The hyperfine ground state of a quantum dot with 30 nuclei

A spin 1/2, S₁, has H = Σ A S₁·I (model values, MHz) with 6 × ²⁷Al (I = 5/2, A = 50), 12 × ⁷⁵As (I = 3/2, A = 12) and 12 × ²⁷Al (I = 5/2, A = 8). Bound the lowest energy E₀.

Bounds are rounded outwards (lower ones down, upper ones up), term by term in the sums for δ. Errors come from the printed bounds.

E₀ is at least the sum of the minima of H's parts, and for spins a ≤ b a dot product lies between −a(b+1) and ab. Nucleus by nucleus, E₀ ≥ −6×50×(1/2)×(5/2 + 1) − 12×12×(1/2)×(3/2 + 1) − 12×8×(1/2)×(5/2 + 1) = −873.

Call the groups' total spins S₂ to S₄. A star of bonds has no sign problem, so by Perron–Frobenius the ground state has each at its largest size, K = 6×5/2 = 15 for S₂, 12×3/2 = 18 for S₃ and 12×5/2 = 30 for S₄. Lieb–Mattis gives its total spin, S = |15 + 18 + 30 − 1/2| = 125/2. The collinear state gives E₀ ≤ −(1/2)×(50×15 + 12×18 + 8×30) = −603, and group by group E₀ ≥ −50×(1/2)×(15 + 1) − 12×(1/2)×(18 + 1) − 8×(1/2)×(30 + 1) = −638.

Slice the couplings into nested layers, each with one coupling to a sum of spins S(…):
  38 S₁·S₂ ≥ −38×(1/2)×(15 + 1) = −304
  4 S₁·S(2,3) ≥ −4×(1/2)×(33 + 1) = −68
  8 S₁·S(2,3,4) ≥ −8×(1/2)×(63 + 1) = −256
So E₀ ≥ −628.

For spin 1/2 and A > 0 the ground state has every group up and the central spin down, mixed with single flip-flops. Its energy is −ΣAK/2 − δ, where the secular equation reads δ = Σ A²K/(2ΣAK + 2δ − A). Here 2ΣAK = 2412 and A²K = 50²×15 = 37500, 12²×18 = 2592, 8²×30 = 1920. The right side falls with δ, so upper and lower bounds alternate, starting from half the largest A:
  δ ≤ 25 gives δ ≥ 37500/2412 + 2592/2450 + 1920/2454 ≥ 15.54 + 1.05 + 0.78 = 17.37
  δ ≥ 17.37 gives δ ≤ 37500/2396.74 + 2592/2434.74 + 1920/2438.74 ≤ 15.65 + 1.07 + 0.79 = 17.51
So E₀ ≥ −(2412/4 + 17.51) = −620.51, and E₀ ≤ −620.37.

From above, couple spins of sizes a and b to c (a ⊗ b → c), step by step. In a coupled state Sᵢ acts as gᵢS(X) (projection theorem), with g = 1 at first. Joining X to Y adds the energy G times the product S(X)·S(Y), where G = Σ A gᵢgⱼ over the bonds between them:
  Align S(2,3) to 33: g = 5/11 for spin 15 and 6/11 for spin 18.
  S₁ with S(2,3), 1/2 ⊗ 33 → 65/2: product (1088.75 − 0.75 − 1122)/2 = −17, G = 50×(5/11) + 12×(6/11) = 322/11, energy −5474/11; g scales by (0.75 − 17)/1088.75 = −1/67 and 68/67.
  S(1,2,3) with S₄, 65/2 ⊗ 30 → 125/2: product (3968.75 − 1088.75 − 930)/2 = 975, G = 8×(−1/67) = −8/67, energy −7800/67.
So E₀ ≤ −5474/11 − 7800/67 < −614.05, with S = 125/2.

Diagonalizing 4 states certifies −620.497 ≤ E₀ ≤ −620.496 MHz. Measured from the upper end, and relative to the 17.496 that it gains below the collinear state, the errors are 1443% for nuclei, 100% for groups, 43% for layers, 0.080% for δ's lower bound on E₀ and 37% for the coupled state. At total Sᶻ = 125/2, ⟨Sᶻ⟩ ≈ −0.486 for S₁, 14.987 for S₂, 17.999 for S₃ and 29.999 for S₄, which add up to it apart from rounding.